Eight impenetrable particles of unequal masses

Point particles of masses 3, 2, 3, 3, 3, 3, 2 and 3 keep that order in a hard box of length 1. H = −Σ(1/mᵢ)∂ᵢ², and ψ vanishes at every contact, so this is a billiard in an 8-simplex. Bound its ground energy E, in units of π².

Bounds are rounded outwards (lower ones down, upper ones up). Percentages come from the printed bounds.

Equal masses m are free fermions with E = 204/m, and adding mass lowers E, so 68 ≤ E ≤ 102.

Let s₀, …, s₈ be the gaps. Their product φ is positive, and its local energy Hφ/φ, whose minimum is a lower bound (Barta), is 2/(3s₀s₁) + 1/(s₁s₂) + 2/(3s₂s₃) + 2/(3s₃s₄) + 2/(3s₄s₅) + 2/(3s₅s₆) + 1/(s₆s₇) + 2/(3s₇s₈). Apply AM–GM with the weights (8, 7, 6, 6, 6, 6, 7, 8)/54. The resulting monomial is least at s = (8, 15, 13, 12, 12, 12, 13, 15, 8)/108, so π²E ≥ 8×54³/(8¹⁶·12³⁶·13²⁶·14¹⁴·15³⁰·18²⁴·24¹⁶)^(1/54), or E ≥ 46.26.

Dropping the kinetic energy of every (k + 1)-th particle turns it into a wall that may stand anywhere. A block between walls costs e/length², and by Hölder the blocks together cost at least (Σ∛e)³. Unequal blocks are triangles and tetrahedra, certified by finite elements. Their e and all cube roots are rounded down.

k | frozen particles | blocks' masses and e | cost
1 | 1, 3, 5, 7 | (2) 1/2; (3) 1/3; (3) 1/3; (3) 1/3 | (0.793 + 0.693 + 0.693 + 0.693)³ ≥ 23.68
1 | 2, 4, 6, 8 | (3) 1/3; (3) 1/3; (3) 1/3; (2) 1/2 | (0.693 + 0.693 + 0.693 + 0.793)³ ≥ 23.68
2 | 1, 4, 7 | (2, 3) 2.062; (3, 3) 5/3; (3) 1/3 | (1.272 + 1.185 + 0.693)³ ≥ 31.25
2 | 2, 5, 8 | (3) 1/3; (3, 3) 5/3; (3, 2) 2.062 | (0.693 + 1.185 + 1.272)³ ≥ 31.25
2 | 3, 6 | (3, 2) 2.062; (3, 3) 5/3; (2, 3) 2.062 | (1.272 + 1.185 + 1.272)³ ≥ 51.85
3 | 1, 5 | (2, 3, 3) 5.427; (3, 2, 3) 5.325 | (1.757 + 1.746)³ ≥ 42.98
3 | 2, 6 | (3) 1/3; (3, 3, 3) 14/3; (2, 3) 2.062 | (0.693 + 1.671 + 1.272)³ ≥ 48.06
3 | 3, 7 | (3, 2) 2.062; (3, 3, 3) 14/3; (3) 1/3 | (1.272 + 1.671 + 0.693)³ ≥ 48.06
3 | 4, 8 | (3, 2, 3) 5.325; (3, 3, 2) 5.427 | (1.746 + 1.757)³ ≥ 42.98

Each particle moves in k of its k + 1 rows, so E ≥ 23.68 + 23.68 ≥ 47.36, E ≥ (31.25 + 31.25 + 51.85)/2 ≥ 57.17 and E ≥ (42.98 + 48.06 + 48.06 + 42.98)/3 ≥ 60.69. From above, try Πsᵃ, with a power a for each gap.

gap | adjacent Σ1/m | a | Σ(1/m)/(2a − 1) | mean s
s₀ | 1/3 | 5/4 | 2/9 | 3.5/35 = 0.100
s₁ | 1/3 + 1/2 = 5/6 | 3/2 | 5/12 | 4/35 = 0.114
s₂ | 1/2 + 1/3 = 5/6 | 3/2 | 5/12 | 4/35 = 0.114
s₃ | 1/3 + 1/3 = 2/3 | 3/2 | 1/3 | 4/35 = 0.114
s₄ | 1/3 + 1/3 = 2/3 | 3/2 | 1/3 | 4/35 = 0.114
s₅ | 1/3 + 1/3 = 2/3 | 3/2 | 1/3 | 4/35 = 0.114
s₆ | 1/3 + 1/2 = 5/6 | 3/2 | 5/12 | 4/35 = 0.114
s₇ | 1/2 + 1/3 = 5/6 | 3/2 | 5/12 | 4/35 = 0.114
s₈ | 1/3 | 5/4 | 2/9 | 3.5/35 = 0.100

With Σ(2a + 1) = 35 and the fourth column's sum, Dirichlet's integral gives π²E ≤ 34×33×(28/9)/4. A polynomial factor improves on it:

degree | terms | E ≤ | excess over 68.00 | time
0 | 1 | 88.42 | 30% | 7 ms
1 | 9 | 87.24 | 28% | 8 ms
2 | 45 | 81.35 | 20% | 10 ms
3 | 165 | 79.95 | 18% | 70 ms

So 68.00 ≤ E ≤ 79.95, where the lower bound is the equal-mass one, which no later step beats. The last trial state has the mean gaps (0.089, 0.120, 0.121, 0.113, 0.113, 0.113, 0.121, 0.120, 0.089), which as rounded add up to 0.999.